Weighted clusters for the spin-1 Heisenberg model on a bond-depleted simple cubic lattice, J = (−1, 0.6, −1)

Spins 1 sit on an infinite simple cubic lattice with 4/9 of its bonds removed. Its 3D cell has six sites (A1 to A4, B1, B2), and A3(1,0,0) is A3 shifted by (1,0,0) cells. Each cell's ten bonds form three symmetry classes:
class 1, J₁ = −1: A1–A3, A1–A3(1,0,0), A2–A4, A2–A4(1,0,0) (making chains)
class 2, J₂ = 0.6: A1–B2, A2–B1, A3–B1(−1,0,−1), A4–B2(0,1,1) (making three-site paths)
class 3, J₃ = −1: A1–A2, A3–A4 (making dimers)
H = Σ J Sᵢ·Sⱼ counts each bond once, with ħ = 1. Bound the ground-state energy per site, e.

Bounds are rounded outwards (lower ones down, upper ones up), and a tiny safety margin can shift even round values. Gaps and percentages come from the printed numbers.

Let c₁, c₂, c₃ be the means of ⟨S·S⟩ over each class. Then e = −(2/3)c₁ + 0.4 c₂ − (1/3)c₃. Adding angular momenta shows −c₁ ≥ −1 on a bond, −c₃ ≥ −1 on a bond and 2c₂ ≥ −3 on a two-arm star (B1, A2, A3(1,0,1)). Multiplying by 2/3, 1/3 and 0.2 and summing gives e ≥ −1.6000.

Any state bounds e from above. These repeat a unit along the given cell vectors, perhaps with commuting or disjoint gates on top, so that interval arithmetic can evaluate them on the infinite lattice.
optimized unit | repeated by | e ≤
six unentangled spins | (1,0,0) (0,1,0) (0,0,1) | −1.4 + 10⁻⁶
six spins with 10 commuting gates exp(−iθSᶻSᶻ), one a bond, in local axes | (1,0,0) (0,1,0) (0,0,1) | −1.4554
two 9-site clusters | (2,−1,0) (1,1,0) (1,0,1) | −1.4594
two 9-site clusters joined by five 3-site gates | (2,−1,0) (1,1,0) (1,0,1) | −1.4612

For Anderson's cluster bound, spread one cell's total couplings, −4 for c₁, 2.4 for c₂ and −2 for c₃, over the matching terms in a cluster, to make an operator W. Averaged over its symmetry copies, ⟨W⟩ = 6e in the ground state, so e ≥ λ/6 for its lowest eigenvalue λ. The weights can be tuned, and other terms added with weights that cancel over equivalent places, since neither changes that average. These are five of 32 clusters tried with tuned weights, each the best trade-off of bound and simplicity in its size range, except IV, picked as a weaker contrast:
I, A1 with its four neighbours and one further site: A1, A2, B2, A4(0,−1,−1), A3, A3(1,0,0)
II, B1 with its two neighbours and four further sites: B1, A2, A3(1,0,1), A1, A1(0,0,1), A1(1,0,1), A4(1,0,1)
III, B1 with its two neighbours and five further sites: B1, A2, A3(1,0,1), A1, A1(0,0,1), A1(1,0,1), A4, A4(1,0,0)
IV, a square with four of its eight neighbours: A1, A2, A4, A3, B1, B2, B1(−1,0,−1), B2(0,1,1)
V, a class-3 bond with its six neighbours and two further sites: A1, A2, B1, B2, A3(1,0,1), A4(0,−1,−1), A3, A4, A3(1,0,0), A4(1,0,0)

The table has certified lower bounds on e, with the number of free weights in brackets. The gap is from a row's best bound to the best trial state's energy, relative to that energy's magnitude, 1.4612.
cluster | sites | bonds by class | equal weights | tuned weights | added pair terms | added four-site terms | gap | seconds
I | 6 | 2+2+1 | −1.5400 | −1.5181 (1) | −1.5181 (2) | none free | 3.9% | 0.2
II | 7 | 2+2+2 | −1.5213 | −1.5136 (2) | −1.5136 (8) | −1.5136 (14) | 3.6% | 0.4
III | 8 | 4+2+1 | −1.5110 | −1.5094 (2) | −1.5094 (10) | −1.5094 (34) | 3.3% | 0.8
IV | 8 | 2+4+2 | −1.5548 | none free | none free | none free | 6.4% | 0.1
V | 10 | 4+4+3 | −1.5389 | −1.5009 (2) | −1.5009 (4) | not run | 2.7% | 11
On V, tuned weights close 49% of the gap from −1.5389 and added pair terms none. The 7 sites of II beat the 8 of IV by 0.0412.

Number the sites of III from 1 to 8. Each row's terms share its weight evenly.
for | terms | equal weight | mean in a ground state of that W | tuned weight
c₁ | 2–7, 2–8 | −2 | 0.970 | −2
c₁ | 3–5, 3–6 | −2 | 0.952 | −2
c₂ | 1–2 | 1.2 | −1.294 | 1.4
c₂ | 1–3 | 1.2 | −1.421 | 1
c₃ | 2–4 | −2 | 0.982 | −2
Equal weights let c₂ be −1.421 on 1–3 but −1.294 on the equivalent 1–2. Tuning gives these two terms the weights 1.0 and 1.4, and both means become −1.354 in a mixture of the tuned W's lowest states. For total Sᶻ = 4, 5, 6, 7, 8, W's lowest levels are −9.0569, −9.0569, −9.0569, −6.7161, −3.6000, and no other sector goes below the least of them. With these rounded weights, interval Cholesky factorization proves W ≥ −9.0570, so e ≥ −1.5095. The table's −1.5094 comes from a separate certificate, with the weights tuned to seven decimals.

The best lower bound is the table's entry for V with tuned weights, whose certificate isn't printed. So −1.5009 ≤ e ≤ −1.4612, which is 0.0612 to 0.1009 below the unentangled state's −1.4. Quantum Monte Carlo on 1536 sites at temperature 1/20 gives an uncertified −1.4716 ± 0.0003, 74% of the way from the lower bound to the upper.
uncertified mean | optimum of cluster V | best trial state | difference × coefficient in e
c₁ | 0.9757 | 0.9578 | 0.0119
c₂ | −1.3221 | −1.2555 | 0.0266
c₃ | 0.9645 | 0.9614 | 0.0010
The last column adds up to 0.0395, which differs from cluster V's gap of 0.0397 owing to rounding.

Retuning cluster III, without added terms, at other values of J₂ gives these bounds, beside its uncertified means:
J₂ | e ≥ | c₁ | c₂ | c₃
0 | −1.0001 | 1.00 | −0.10 | 1.00
0.2 | −1.1603 | 0.99 | −1.25 | 1.00
0.4 | −1.3314 | 0.98 | −1.31 | 0.99
0.8 | −1.6920 | 0.95 | −1.38 | 0.97
1 | −1.8779 | 0.93 | −1.40 | 0.95
1.4 | −2.2566 | 0.91 | −1.43 | 0.93
Used as a trial state at another J₂, the original ground state has energy e + ((2/3)c₂)(J₂ − 0.6), which can't be below that row's bound. Since e ≤ −1.4612, J₂ = 1.4 gives c₂ ≥ (−2.2566 + 1.4612)/(8/15) ≥ −1.492 and J₂ = 0 gives c₂ ≤ (−1.0001 + 1.4612)/(−0.4) ≤ −1.152.